Temple's bound for an excited level of H₈⁷⁺ as an uneven chain

Nuclei 1–8, each of charge 1, are fixed on the z axis at 0, 0.9, 1.8, 2.7, 3.3, 4.2, 5.1 and 6. An electron in ℝ³, at distances r₁, …, r₈ from them, has H = −½Δ − 1/r₁ − … − 1/r₈ in atomic units. We enclose the lowest level E of symmetry σu from a trial function's mean ⟨H⟩ and variance σ².

Bounds are rounded outwards (lower ones down, upper ones up), and gaps come from the printed numbers. Each basis's ⟨H⟩ and Eckart's numerator are rounded up, and ρ and Eckart's denominator down.

The point group D∞h makes the sites within {1,8}, {2,7}, {3,6} and {4,5} equivalent. The distances, which the sums use unrounded, are
site | to 1 | to 2 | to 3 | to 4 | to 5 | to 6 | to 7 | to 8 | others' charge/distance, summed
1 | 0 | 0.9 | 1.8 | 2.7 | 3.3 | 4.2 | 5.1 | 6 | 2.94
2 | 0.9 | 0 | 0.9 | 1.8 | 2.4 | 3.3 | 4.2 | 5.1 | 3.93
3 | 1.8 | 0.9 | 0 | 0.9 | 1.5 | 2.4 | 3.3 | 4.2 | 4.40
4 | 2.7 | 1.8 | 0.9 | 0 | 0.6 | 1.5 | 2.4 | 3.3 | 5.09

All trial functions below have E's symmetry. If ρ is at most the next level of that symmetry, then ⟨(H−E)(H−ρ)⟩ ≥ 0, so E ≥ ⟨H⟩ − σ²/(ρ − ⟨H⟩) once ⟨H⟩ < ρ. Birman–Schwinger with N Sturmian shells on each of the 8 sites and a bounded tail certifies these floors under the first three such levels:
N | lowest | second | third | time
2 | −6.43 | −5.93 | −5.31 | 20 ms
4 | −4.80 | −3.88 | −2.91 | 20 ms
6 | −4.46 | −3.40 | −2.26 | 30 ms
8 | −4.38 | −3.25 | −2.09 | 50 ms
12 | −4.35 | −3.19 | −2.04 | 0.1 s
20 | −4.342 | −3.168 | −2.022 | 0.9 s
So take ρ = −3.17.

As a first trial function u, add up
2e^(−3rᵢ²) for i = 1, and its negative for i = 8;
e^(−0.4rᵢ²) + 7e^(−3rᵢ²) for i = 2, and its negative for i = 7;
4e^(−0.4rᵢ²) + 10e^(−3rᵢ²) for i = 3, and its negative for i = 6;
3e^(−0.4rᵢ²) + 5e^(−3rᵢ²) for i = 4, and its negative for i = 5.
With T = −½Δ and V = T − H, normalized u has ⟨T⟩ = 1.45, ⟨V⟩ = 5.71, ‖Tu‖² = 5.48, 2⟨Tu,Vu⟩ = 22.50 and ⟨V²⟩ = 36.59. So ⟨H⟩ is in [−4.27, −4.26] and σ² = ‖Hu‖² − ⟨H⟩² ≈ 5.48 − 22.50 + 36.59 − 18.16, from unrounded integrals, is at most 1.42, which gives E ≥ −4.27 − 1.42/1.09 ≥ −5.58.

Now give each site Gaussians with exponents 0.03×2.5ʲ, j = 0–32 for s, 0–16 for p, 0–7 for d and 2–5 for f, and keep their combinations of that symmetry; the interval integrals take 40 s. Temple uses the Ritz vector, and Lehmann's bound is Temple's maximized over the basis, which grows in j or in angular momentum, whichever gives the smaller σ². The split is the percentage of σ² within 0.06 of a site, from 0.06 to 0.6, and beyond 0.6 (uncertified).
basis | size | ⟨H⟩ | σ² ≤ | split | Temple | Lehmann | its gap/(−E)
s, j≤4 | 20 | −4.279 | 1.35 | 35/54/11 | −5.50 | −5.36 | 25%
s, j≤7 | 32 | −4.338 | 0.539 | 83/16/1 | −4.80 | −4.76 | 9.7%
s, j≤11 | 48 | −4.3392 | 0.113 | 83/15/2 | −4.436 | −4.432 | 2.1%
s, j≤16 | 68 | −4.3392 | 0.0291 | 36/56/8 | −4.365 | −4.363 | 0.55%
sp, j≤16 | 136 | −4.33993 | 0.0118 | 83/13/4 | −4.3501 | −4.3495 | 0.22%
sp, j≤21 | 156 | −4.33993 | 0.00331 | 38/47/15 | −4.3428 | −4.3421 | 0.050%
spd, j≤21 | 188 | −4.339993 | 0.00102 | 98/1/1 | −4.34087 | −4.34085 | 0.020%
spd, j≤26 | 208 | −4.3399934 | 0.000123 | 84/10/6 | −4.340099 | −4.340093 | 0.0023%
spd, j≤32 | 232 | −4.3399934 | 2.92×10⁻⁵ | 30/44/26 | −4.340019 | −4.340014 | 0.00047%
spdf, j≤32 | 248 | −4.3399934 | 2.67×10⁻⁵ | 30/44/26 | −4.340017 | −4.340013 | 0.00045%
In the last row Temple's bound is 2.67×10⁻⁵/1.17 ≈ 2.3×10⁻⁵ under ⟨H⟩, and beats the Sturmian floor −4.342.

Raising the top exponent from 6.8×10⁶ to 6.7×10⁸ divides σ² by 8.3 and lifts Temple's bound by 0.00077, while the unrounded ⟨H⟩ moves by less than 10⁻⁹. A missing cusp costs variance in proportion to (charge × ψ)² at the site. The best ψ has |ψ| = 0.17 at {1,8}, |ψ| = 0.48 at {2,7}, |ψ| = 0.64 at {3,6} and |ψ| = 0.24 at {4,5}, which, counting every site, predicts shares of 4%, 32%, 56% and 8%; within 0.06 of the sites, the row spd, j≤21 has 4%, 32%, 56% and 8% (rounded to total 100%).

Leaving out some of the 248 functions moves the two unrounded bounds as follows:
left out | ⟨H⟩ rises by | Lehmann falls by
j>11 | 5.0×10⁻⁶ | 0.078
exponents up to 0.075 | 2.9×10⁻⁷ | 2.0×10⁻⁶
p | 6.4×10⁻⁵ | 0.0028
d | 6.3×10⁻⁶ | 0.00024
f | 4.1×10⁻⁸ | 8.8×10⁻⁷
those on {1,8} | 0.00092 | 0.00080
those on {2,7} | 0.0064 | 0.013
those on {3,6} | 0.0098 | 0.022
those on {4,5} | 0.0022 | 0.0030

The second level's floor from N = 2, −5.93, is under E itself and can't serve as ρ. With ρ = −3.88 from N = 4, Temple's last gap would be 5.8×10⁻⁵ in place of 2.3×10⁻⁵. Lehmann's method with two levels under ρ = −2.03 gives E ≥ −4.340004. Its floor for the second level of this symmetry, with the second Ritz value, puts that level in [−3.165007, −3.164979], which is [1.174986, 1.175025] above E. By Eckart's inequality, at most (⟨H⟩ − E)/(ρ − E) ≤ 1.1×10⁻⁵/1.17 ≤ 9.5×10⁻⁶ of the last Ritz vector's squared norm lies outside the true state. Altogether −4.340004 ≤ E ≤ −4.3399934.